Checking a proposed bound for the XXZ model on a star with three arms

Each site has a spin ½ with Pauli matrices X, Y, Z, and a string is a product of these. A bound on the lowest eigenvalue E₀ is claimed by adding the numbered lines. Is the proof sound, and is the claim true?
  (a) H = −2X₁X₂ − 2Y₁Y₂ − 2X₁X₃ − 2Y₁Y₃ − 2X₁X₄ − 2Y₁Y₄ + 3Z₁Z₂ + 3Z₁Z₃ + 3Z₁Z₄
    (1) −2X₁X₂ + 3Z₁Z₃ − 2Y₁Y₄ ≥ −√17, as these anticommute
    (2) 3Z₁Z₂ − 2Y₁Y₃ ≥ −√13, as these anticommute
    (3) −2Y₁Y₂ − 2X₁X₃ + 3Z₁Z₄ ≥ −√17, as these anticommute
    Claim: E₀ ≥ −√13 − 2√17
  (b) H = −X₁X₂ − Y₁Y₂ − X₁X₃ − Y₁Y₃ − X₁X₄ − Y₁Y₄ + Z₁Z₂ + Z₁Z₃ + Z₁Z₄
    (1) −X₁X₃ − Y₁Y₃ + Z₁Z₃ ≥ −1, as the strings commute, and their product keeps the three terms from all being negative
    (2) −X₁X₂ + Z₁Z₄ ≥ −√2, as these anticommute
    (3) Z₁Z₂ − Y₁Y₄ ≥ −√2, as these anticommute
    (4) −Y₁Y₂ − X₁X₄ ≥ −√2, as these anticommute
    Claim: E₀ ≥ −1 − 3√2
  (c) H = −X₁X₂ − Y₁Y₂ − X₁X₃ − Y₁Y₃ − X₁X₄ − Y₁Y₄ + 3Z₁Z₂ + 3Z₁Z₃ + 3Z₁Z₄
    (1) −X₁X₂ + 3Z₁Z₃ − Y₁Y₄ ≥ −√11, as these anticommute
    (2) 3Z₁Z₂ − Y₁Y₃ − X₁X₄ ≥ −3, as when one string is ±1 the rest have mean 0
    (3) −Y₁Y₂ − X₁X₃ + 3Z₁Z₄ ≥ −√11, as these anticommute
    Claim: E₀ ≥ −3 − 2√11

Proved bounds are rounded outwards (lower ones down, upper ones up). Percentages come from the rounded numbers as printed.

(a) Line by line:
(1) (−2X₁X₂ + 3Z₁Z₃ − 2Y₁Y₄)² = 17, so the minimum is −√17.
(2) (3Z₁Z₂ − 2Y₁Y₃)² = 13, so the minimum is −√13.
(3) (−2Y₁Y₂ − 2X₁X₃ + 3Z₁Z₄)² = 17, so the minimum is −√17.
The left sides add up to H − (−2X₁X₄), not to H. With the missing term bounded by its size, the argument proves only E₀ ≥ −√17 − √13 − √17 − 2 = −2 − √13 − 2√17 ≥ −13.8518, against the claimed −√13 − 2√17 ≈ −11.8518.

For an upper bound, start from the uniform mixture with Z₁Z₂ = Z₁Z₃ = Z₁Z₄ = −1. With c = cos θ and s = sin θ, U = exp(iθG/2) has U†PU = cP + i·sPG if P anticommutes with G. Apply U in turn for
  G = X₁Y₃Z₄, c₁ = 4/5, s₁ = −3/5
  G = X₁Z₃Y₄, c₂ = 15/17, s₂ = −8/17
  G = X₁Y₂Z₄, c₃ = 15/17, s₃ = −8/17
Only products of the fixed strings have nonzero means in the starting state, so ⟨X₁X₂⟩ = −c₂s₃ = 120/289, ⟨Y₁Y₂⟩ = −c₁s₃ = 32/85, ⟨X₁X₃⟩ = −s₁c₂ = 9/17, ⟨Y₁Y₃⟩ = −s₁c₃ = 9/17, ⟨X₁X₄⟩ = −c₁s₂c₃ = 96/289, ⟨Y₁Y₄⟩ = −s₂ = 8/17, ⟨Z₁Z₂⟩ = −c₁c₂ = −12/17, ⟨Z₁Z₃⟩ = −c₂c₃ = −225/289, ⟨Z₁Z₄⟩ = −c₁c₃ = −12/17. This gives ⟨H⟩ = −2·(120/289) − 2·(32/85) − 2·(9/17) − 2·(9/17) − 2·(96/289) − 2·(8/17) + 3·(−12/17) + 3·(−225/289) + 3·(−12/17) ≤ −11.8775. That is below the claimed bound, so the claim is false.

Hence −13.8518 ≤ E₀ ≤ −11.8775, a gap of 17% of the trial energy's depth below the spectrum's mean (at 0). Numerically (uncertified) E₀ ≈ −12.1652, so the lower bound has 85% of the slack.

(b) Line by line:
(1) (−X₁X₃)(−Y₁Y₃) = −Z₁Z₃, so when the first two terms are negative the third is negative too. The least value is −3, not −1.
(2) (−X₁X₂ + Z₁Z₄)² = 2, so the minimum is −√2.
(3) (Z₁Z₂ − Y₁Y₄)² = 2, so the minimum is −√2.
(4) (−Y₁Y₂ − X₁X₄)² = 2, so the minimum is −√2.
The left sides add up to H. With line (1) corrected, the argument proves only E₀ ≥ −3 − √2 − √2 − √2 = −3 − 3√2 ≥ −7.2427, against the claimed −1 − 3√2 ≈ −5.2426.

For an upper bound, start from the uniform mixture with Z₁Z₂ = Z₁Z₃ = Z₁Z₄ = −1. Apply U in turn for
  G = Y₁X₂Z₄, c₁ = 21/29, s₁ = 20/29
  G = Y₁Z₃X₄, c₂ = 4/5, s₂ = 3/5
  G = X₁Y₃Z₄, c₃ = 15/17, s₃ = −8/17
  G = Y₁X₂Z₃, c₄ = 40/41, s₄ = −9/41
Then ⟨X₁X₂⟩ = s₁c₂c₄ + c₁c₂s₄ = 2444/5945, ⟨Y₁Y₂⟩ = s₁c₃c₄ + c₁c₃s₄ = 9165/20213, ⟨X₁X₃⟩ = −c₂s₃ = 32/85, ⟨Y₁Y₃⟩ = −c₁s₃c₄ + s₁s₃s₄ = 480/1189, ⟨X₁X₄⟩ = c₁s₂c₃c₄ − s₁s₂c₃s₄ = 540/1189, ⟨Y₁Y₄⟩ = s₂ = 3/5, ⟨Z₁Z₂⟩ = −c₂c₃ = −12/17, ⟨Z₁Z₃⟩ = −c₁c₂c₄ + s₁c₂s₄ = −816/1189, ⟨Z₁Z₄⟩ = −c₁c₃c₄ + s₁c₃s₄ = −900/1189. This gives ⟨H⟩ = −2444/5945 − 9165/20213 − 32/85 − 480/1189 − 540/1189 − 3/5 − 12/17 − 816/1189 − 900/1189 ≤ −4.8479. That does not contradict the claim.

On any set of mutually anticommuting strings P, Σ⟨P⟩² ≤ 1, because the operator Σ⟨P⟩P has the mean Σ⟨P⟩² and squares to that same number. These inequalities can be added with weights. The weighted sets
  1 × {Y₁Y₂, X₁X₄, Z₁Z₃}
  1 × {X₁X₂, Y₁Y₃, Z₁Z₄}
  1 × {X₁X₃, Y₁Y₄, Z₁Z₂}
add up to ⟨X₁X₂⟩² + ⟨Y₁Y₂⟩² + ⟨X₁X₃⟩² + ⟨Y₁Y₃⟩² + ⟨X₁X₄⟩² + ⟨Y₁Y₄⟩² + ⟨Z₁Z₂⟩² + ⟨Z₁Z₃⟩² + ⟨Z₁Z₄⟩² ≤ 3. By Cauchy–Schwarz, with each squared coupling divided by its coefficient in that sum,
  ⟨H⟩² ≤ 3·(1 + 1 + 1 + 1 + 1 + 1 + 1 + 1 + 1) = 27,
so E₀ ≥ −3√3 ≥ −5.1962. The claim is true, though its proof was not sound.

Hence −5.1962 ≤ E₀ ≤ −4.8479, a gap of 7.2% of the trial energy's depth below the spectrum's mean (at 0). Numerically E₀ ≈ −5.0000, so the lower bound has 56% of the slack.

(c) Line by line:
(1) (−X₁X₂ + 3Z₁Z₃ − Y₁Y₄)² = 11, so the minimum is −√11.
(2) (3Z₁Z₂ − Y₁Y₃ − X₁X₄)² = 11, so the minimum is −√11, not −3. It is reached where no one string is ±1.
(3) (−Y₁Y₂ − X₁X₃ + 3Z₁Z₄)² = 11, so the minimum is −√11.
The left sides add up to H. With line (2) corrected, the argument proves only E₀ ≥ −√11 − √11 − √11 = −3√11 ≥ −9.9499, against the claimed −3 − 2√11 ≈ −9.6332.

For an upper bound, start from the uniform mixture with Z₁Z₂ = Z₁Z₃ = Z₁Z₄ = −1. Apply U in turn for
  G = X₁Y₃Z₄, c₁ = 24/25, s₁ = −7/25
  G = X₁Z₃Y₄, c₂ = 24/25, s₂ = −7/25
  G = X₁Y₂Z₃, c₃ = 24/25, s₃ = −7/25
Then ⟨X₁X₂⟩ = −c₁s₃ = 168/625, ⟨Y₁Y₂⟩ = −c₂s₃ = 168/625, ⟨X₁X₃⟩ = −s₁c₂c₃ = 4032/15625, ⟨Y₁Y₃⟩ = −s₁ = 7/25, ⟨X₁X₄⟩ = −c₁s₂ = 168/625, ⟨Y₁Y₄⟩ = −s₂c₃ = 168/625, ⟨Z₁Z₂⟩ = −c₁c₂ = −576/625, ⟨Z₁Z₃⟩ = −c₂c₃ = −576/625, ⟨Z₁Z₄⟩ = −c₁c₃ = −576/625. This gives ⟨H⟩ = −168/625 − 168/625 − 4032/15625 − 7/25 − 168/625 − 168/625 + 3·(−576/625) + 3·(−576/625) + 3·(−576/625) ≤ −9.9076. That is below the claimed bound, so the claim is false.

Hence −9.9499 ≤ E₀ ≤ −9.9076, a gap of 0.43% of the trial energy's depth below the spectrum's mean (at 0). Numerically E₀ ≈ −9.9282, so the lower bound has 51% of the slack.